Quantum Max Cut on a rhombic dodecahedron

On 14 qubits, hᵢⱼ = (1 − SWAPᵢⱼ)/2 projects on a singlet. Bound the top eigenvalue λ of Σ hᵢⱼ over the 24 edges 1–2, 1–4, 1–6, 2–3, 2–7, 2–13, 3–4, 3–12, 4–5, 4–11, 5–6, 5–10, 6–7, 6–9, 7–8, 8–9, 8–13, 8–14, 9–10, 10–11, 10–14, 11–12, 12–13, 12–14.

Bounds are rounded outwards (lower ones down, upper ones up). Percentages come from the printed bounds, and the share of λ that the cut achieves is rounded down.

Any state's score bounds λ from below. A maximum cut, {1,3,5,7,9,11,13,14} | {2,4,6,8,10,12}, takes every edge, and scores 24/2 as a product state. Singlets on the matching 2–13, 3–12, 4–11, 5–10, 6–9, 8–14 leave 1/4 on the other edges, and score 6 + 18/4 = 10.5.

From above, a star of d edges has Σh ≤ (d+1)/2, so the positive parts of 2⟨h⟩ − 1 form a fractional matching. Its dual, yᵢ + yⱼ ≥ 1 with y = 1 on {2,4,6,8,10,12} (0 elsewhere), gives λ ≤ (24 + 6)/2 = 15.

Squares of Hermitian operators are nonnegative, and expand by h² = h and {hᵢⱼ, hᵢₖ} = (hᵢⱼ + hᵢₖ − hⱼₖ)/2. Images are under the 48 symmetries generated by (3 7)(4 6)(8 12)(9 11), (2 4)(5 7)(8 10)(11 13) and (1 3 13 7)(4 12 8 6)(5 11 14 9).
  (5 − 2(h₁,₂ + h₂,₃ + h₂,₇ + h₂,₁₃))² = 25 − 10(h₁,₂ + h₂,₃ + h₂,₇ + h₂,₁₃) − 2(h₁,₃ + h₁,₇ + h₁,₁₃ + h₃,₇ + h₃,₁₃ + h₇,₁₃), weight 1, 6 images
The weighted sum is ≥ 0, with constant 6×25 = 150. Dropping non-edges, each coefficient of −h should reach 10:
  24 edges like 1–2: 10
So λ ≤ 150/10 = 15.

Diagonalization certifies 14.5536 ≤ λ ≤ 14.5537. Measured from the lower end, the stars are 3.1% off and these squares 3.1%. At level k of a hierarchy, a semidefinite program finds the best sum of squares of degree-k polynomials in Paulis or swaps:
  Pauli level 1 (7 moments): λ ≤ 24.0001, 65% off
  swap level 1 (102 moments): λ ≤ 14.6729, 0.82% off
  Pauli level 2 (102 moments, 0.2 s): λ ≤ 14.6531, 0.68% off

Uncertified ⟨h⟩ at swap level 1 (in brackets, the top eigenstate), for one edge of each symmetry class: 0.61 (0.61) on 1–2.

Total spin 7 scores 0. For each lower total spin S, the top eigenvalue, and its bound from swap level 1 with ⟨hS²⟩ = S(S+1)⟨h⟩ imposed:
  S = 6, irrep [13,1], dimension 14 − 1 = 13: 3.5; bound 3.524
  S = 5, irrep [12,2], dimension 91 − 14 = 77: 6.681; bound 6.936
  S = 4, irrep [11,3], dimension 364 − 91 = 273: 9.428; bound 9.809
  S = 3, irrep [10,4], dimension 1001 − 364 = 637: 11.687; bound 12.006
  S = 2, irrep [9,5], dimension 2002 − 1001 = 1001: 13.388; bound 13.642
  S = 1, irrep [8,6], dimension 3003 − 2002 = 1001: 14.554; bound 14.660
  S = 0, irrep [7,7], dimension 3432 − 3003 = 429: 13.316; bound 13.858
Only S = 1 has a bound reaching λ.

By the printed squares alone, the cut achieves 12/15 ≥ 80.0% of λ.